Bounds on the magnetization curve of the spin-1 Heisenberg antiferromagnet on the doubled CdSO₄ net, J = (1, 1/4, 1/3)

Spins 1 sit on the infinite doubled CdSO₄ net (two copies, or layers, joined site by site). Its 3D cell has four sites (A1 to A4), and A1(1,0,0) is A1 shifted by (1,0,0) cells. Each cell's ten bonds form three symmetry classes:
class 1, J₁ = 1: A1–A1(1,0,0), A2–A2(0,1,0), A3–A3(0,1,0), A4–A4(1,0,0) (in a layer, making chains)
class 2, J₂ = 1/4: A1–A2, A1–A2(0,0,1), A3–A4, A3–A4(0,0,−1) (in a layer, making chains)
class 3, J₃ = 1/3: A1–A4, A2–A3 (rungs, making dimers)
H = Σ J Sᵢ·Sⱼ − h Σ Sᶻᵢ counts each bond once, with ħ = 1. Bound the ground-state energy per site e at every h ≥ 0, and the field h* at which all spins become polarized.

Decimal bounds and ranges are rounded outwards (lower ends down, upper ends up). Gaps and the trial energy's size come from the rounded bounds.

Let c₁, c₂, c₃ be the mean of ⟨S·S⟩ over each class, and m that of ⟨Sᶻ⟩. Then e = c₁ + (1/4)c₂ + (1/6)c₃ − hm. A piece with total spin T has Tᶻ ≤ T, so any rising line under its levels, plotted against T, is an operator inequality in Tᶻ. Averaged over the piece's symmetry copies, it holds for these means in any state. S₁, S₂, … are a piece's spins as listed, and a sum of spins shares its letter with its quantum number.

The bond A1–A1(1,0,0) has levels −2, −1, 1 at T = 0, 1, 2, so c₁ ≥ max[−2, 2m − 2, 4m − 3].
The bond A1–A2 likewise gives c₂ ≥ max[−2, 2m − 2, 4m − 3].
The bond A1–A4 likewise gives c₃ ≥ max[−2, 2m − 2, 4m − 3].
(a) On the five-arm star {A1, A2, A4, A1(1,0,0), A1(−1,0,0), A2(0,0,1)}, K = S₂+…+S₆ and T = S₁+K give S₁·K = (1/2)T(T+1) − (1/2)K(K+1) − 1. Its lowest level for each T is −2, −3, −4, −5, −6, −1, 5 at T = 0, 1, 2, 3, 4, 5, 6, and Tᶻ averages to 6m. So
  2c₁ + 2c₂ + c₃ ≥ max[−6, 30m − 26, 36m − 31].
(b) On the two-arm star {A1, A1(1,0,0), A1(−1,0,0)}, K = S₂+S₃ and T = S₁+K give S₁·K = (1/2)T(T+1) − (1/2)K(K+1) − 1. Its lowest level for each T is −2, −3, −1, 2 at T = 0, 1, 2, 3, and Tᶻ averages to 3m. So
  2c₁ ≥ max[−3, 6m − 5, 9m − 7].
(c) On the square {A1, A4(1,0,0), A4, A1(1,0,0)} (opposite corners first), K = S₁+S₂, L = S₃+S₄ and T = K+L give K·L = (1/2)T(T+1) − (1/2)L(L+1) − (1/2)K(K+1). Its lowest level for each T is −6, −5, −3, 0, 4 at T = 0, 1, 2, 3, 4, and Tᶻ averages to 4m. So
  2c₁ + 2c₃ ≥ max[−6, 4m − 6, 8m − 7, 12m − 9, 16m − 12].

Minimizing e under these, with c₁ ≤ 1, c₂ ≤ 1, c₃ ≤ 1 and |m| ≤ 1, gives a broken line:
h | optimal c₁, c₂, c₃ | optimal m | e ≥
0 to 1/12 | −3/2, −3/4, −3/2 | 0 | −31/16
1/12 to 19/12 | −3/2, −1, −1 | 1/4 | −23/12 − (1/4)h
19/12 to 17/6 | −13/10, −13/10, −4/5 | 7/20 | −211/120 − (7/20)h
17/6 to 16/3 | −1, −1, −1/2 | 1/2 | −4/3 − (1/2)h
16/3 to 17/3 | 0, 0, 0 | 3/4 | −(3/4)h
above 17/3 | 1, 1, 1 | 1 | 17/12 − h
As e is concave in h, and its slope is at least −1, only the corners need proof, each by a positive combination of the inequalities. For example:
  h = 0: e = (1/8)(2c₁ + 2c₂ + c₃) + (17/24)c₁ + (1/24)(c₁ + c₃) ≥ −3/4 − 17/16 − 1/8 = −31/16
  h = 17/6: e = (5/6)(c₁ − 2m) + (1/4)(c₂ − 2m) + (1/6)(c₁ + c₃ − 4m) ≥ −5/3 − 1/2 − 7/12 = −11/4
  h = 17/3: e = (c₁ − 4m) + (1/4)(c₂ − 4m) + (1/6)(c₃ − 4m) ≥ −3 − 3/4 − 1/2 = −17/4

Trial states give upper bounds. In the cone state the spins have azimuth 0° at A1, 180° at A2, 0° at A3, 180° at A4, advancing by 180°, 180° and 0° per cell along the axes, and one polar angle θ. So e ≤ −(17/12) sin²θ + (17/12) cos²θ − h cos θ, which is least at cos θ = (3/17)h, up to 1.
State 1 has all spins up: c₁ = 1, c₂ = 1, c₃ = 1 and m = 1, so e ≤ 17/12 − h.

The pieces are added one at a time below. Gaps are relative to 1.416, the size of the trial energy at h = 0. The last column is what the inequalities allow once e is at most the trial energy, before that is rounded.
h | e ≥ from bonds | with (a) | with (b) | with (c) | e ≤ | gap | m over its saturated value
0 | −2.834 | −2.334 | −1.959 | −1.938 | −1.416 (cone) | 37% | ≤ 0.48
1 | −2.834 | −2.334 | −2.188 | −2.167 | −1.504 (cone) | 47% | ≤ 0.58
2 | −2.834 | −2.500 | −2.500 | −2.459 | −1.769 (cone) | 49% | ≤ 0.67
3 | −2.917 | −2.917 | −2.917 | −2.834 | −2.210 (cone) | 44% | 0.09 to 0.77
4 | −3.417 | −3.417 | −3.417 | −3.334 | −2.828 (cone) | 36% | 0.22 to 0.86
5 | −3.917 | −3.917 | −3.917 | −3.834 | −3.622 (cone) | 15% | 0.40 to 0.95

Above h = 17/3 the lower bound equals the polarized state's energy, so h* ≤ 17/3 < 5.667. The cone is lower than that state up to h = 17/3. So h* = 17/3 exactly.